Freezing one spin at a time: a lower bound for an acyclic C₁₂H₁₄ dianion in the Hubbard model

The neutral parent is C₁₂H₁₄, with the SMILES [CH2]C=C(C=C)C=CC(=C)C([CH2])=C. Its 12 carbons, numbered in that order, have one π orbital each, and the 11 bonds are 1–2–3–4–5, 6–7–8–9, 10–11, 3–6, 8–10 and 10–12. The Hamiltonian is H = −t Σ hᵢⱼ + U Σ nᵢ↑nᵢ↓, where hᵢⱼ = Σσ (c†ᵢσ cⱼσ + h.c.) hops along a bond. Here t = 1 and U = 4, so energies are in units of t.

We bound E₀, the lowest energy of this finite lattice model with 14 π electrons, from below using only 12×12 matrices.

Bounds are rounded outwards (lower ones down, upper ones up), unless marked “about”. Gaps and percentages come from the printed numbers.

The Hückel levels are ±2.136, ±1.902, ±1.176, ±1, ±0.662 and 0 (twice), so 14 free electrons close a shell below a gap of 0.662. Minimizing the one-body part and the interaction separately gives about −5.75. From above, the best determinant found, with Sᶻ = 1, gives 1.312 and a Lanczos vector of spin 0 over 627,264 determinants gives E₀ ≤ −0.306, a correlation energy of 1.618.

Every multiplet has a state with seven electrons of each spin. Write H = H↑ + H↓, where H↑ has the up spins' one-body terms and half of the interaction. The down electrons don't move in H↑ (a Falicov–Kimball model), so its minimum is found by freezing them on seven atoms, raising those by 2, and filling the lowest seven levels. H↓ has the same minimum. There are 792 patterns, in 356 symmetry classes, and all were bounded in interval arithmetic in 0.03 s. These are the lowest eight and the highest two. A bond is cut if just one of its ends holds a frozen electron.

frozen on | equivalent patterns | bonds cut | moving electrons there | energy ≥
{2, 3, 4, 6, 7, 8, 10} | 1 | 5 | 2.52 | −0.8517
{2, 3, 4, 6, 8, 9, 10} | 1 | 6 | 2.55 | −0.8242
{2, 3, 4, 7, 8, 9, 10} | 1 | 6 | 2.53 | −0.7865
{2, 3, 4, 6, 8, 10, 11} | 2 | 6 | 2.52 | −0.7855
{2, 4, 6, 7, 8, 9, 10} | 1 | 7 | 2.61 | −0.7694
{2, 4, 6, 7, 8, 10, 11} | 2 | 7 | 2.57 | −0.7368
{1, 2, 3, 4, 6, 8, 10} | 2 | 6 | 2.63 | −0.7213
{1, 3, 4, 6, 7, 8, 10} | 2 | 6 | 2.56 | −0.7189
{1, 5, 6, 7, 9, 11, 12} | 1 | 7 | 2.95 | 0.4083
{1, 3, 5, 7, 9, 11, 12} | 1 | 10 | 3.01 | 0.4322

With {2, 3, 4, 6, 7, 8, 10} frozen, the filled levels are −0.909, −0.601, −0.423, −0.414, 0, 0.387 and 1.109, and the next is 1.944. Before rounding, the filled levels add up to the table's first energy, so E₀ ≥ 2×(−0.8517) = −1.7034. That closes 74% of the distance from −5.75 to the upper bound and leaves 86% of the correlation energy.

Nothing yet makes the frozen and the moving electrons share one density, as the two spins do at Sᶻ = 0 in any multiplet. Adding Σ wᵢ(nᵢ↑ − nᵢ↓) to H↑ and subtracting it from H↓ leaves H unchanged, and keeps the halves mirror images. A moving electron now pays wᵢ and a frozen one −wᵢ. The table gives mean densities per spin and atom for the pattern above, each rounded on its own, and tuned values of w, with w₁ = 0.

equivalent atoms | frozen | moving | trial state | w
1, 5 | 0 | 0.89 | 0.55 | 0
2, 4 | 1 | 0.26 | 0.55 | −0.11
3 | 1 | 0.53 | 0.62 | −0.11
6 | 1 | 0.35 | 0.56 | −0.08
7 | 1 | 0.49 | 0.58 | −0.06
8 | 1 | 0.36 | 0.55 | −0.16
9 | 0 | 0.91 | 0.56 | 0.03
10 | 1 | 0.26 | 0.63 | −0.18
11, 12 | 0 | 0.90 | 0.66 | 0.05

lowest patterns now | bonds cut | filled levels' sum ≥ | Σw over the pattern | energy ≥
{3, 6, 7, 8, 9, 11, 12} | 5 | −0.6929 | −0.28 | −0.4129
{3, 6, 7, 9, 10, 11, 12} | 5 | −0.7128 | −0.3 | −0.4128
{1, 3, 6, 7, 8, 9, 11} | 5 | −0.7423 | −0.33 | −0.4123
{1, 2, 3, 4, 5, 7, 10} | 6 | −0.9811 | −0.57 | −0.4111
{1, 2, 3, 6, 7, 9, 11} | 4 | −0.6910 | −0.28 | −0.4110
{3, 7, 8, 9, 10, 11, 12} | 4 | −0.7908 | −0.38 | −0.4108

So E₀ ≥ 2×(−0.4129) = −0.8258, and the gap shrinks by 63%, to 32% of the correlation energy. For other U and electron numbers N the same steps give:

U | N | a lowest pattern at w = 0 | bonds cut | E₀ ≥ | with tuned w | E₀ ≤ (determinant)
−4 | 14 | {1, 3, 5, 7, 9, 11, 12} | 10 | −35.136 | −34.819 | −32.822
0.5 | 14 | {2, 4, 6, 7, 8, 9, 10} | 7 | −11.958 | −11.745 | −11.667
2 | 14 | {2, 3, 4, 6, 7, 8, 10} | 5 | −7.136 | −6.460 | −5.464
8 | 14 | {2, 3, 4, 6, 7, 8, 10} | 5 | 7.567 | 8.561 | 11.240
16 | 14 | {2, 3, 4, 6, 7, 8, 10} | 5 | 24.384 | 25.278 | 27.870
4 | 12 | {1, 3, 5, 7, 9, 10} | 11 | −7.329 | −7.329 | −5.101
4 | 16 | {1, 2, 3, 4, 6, 7, 8, 10} | 4 | 5.267 | 6.320 | 8.225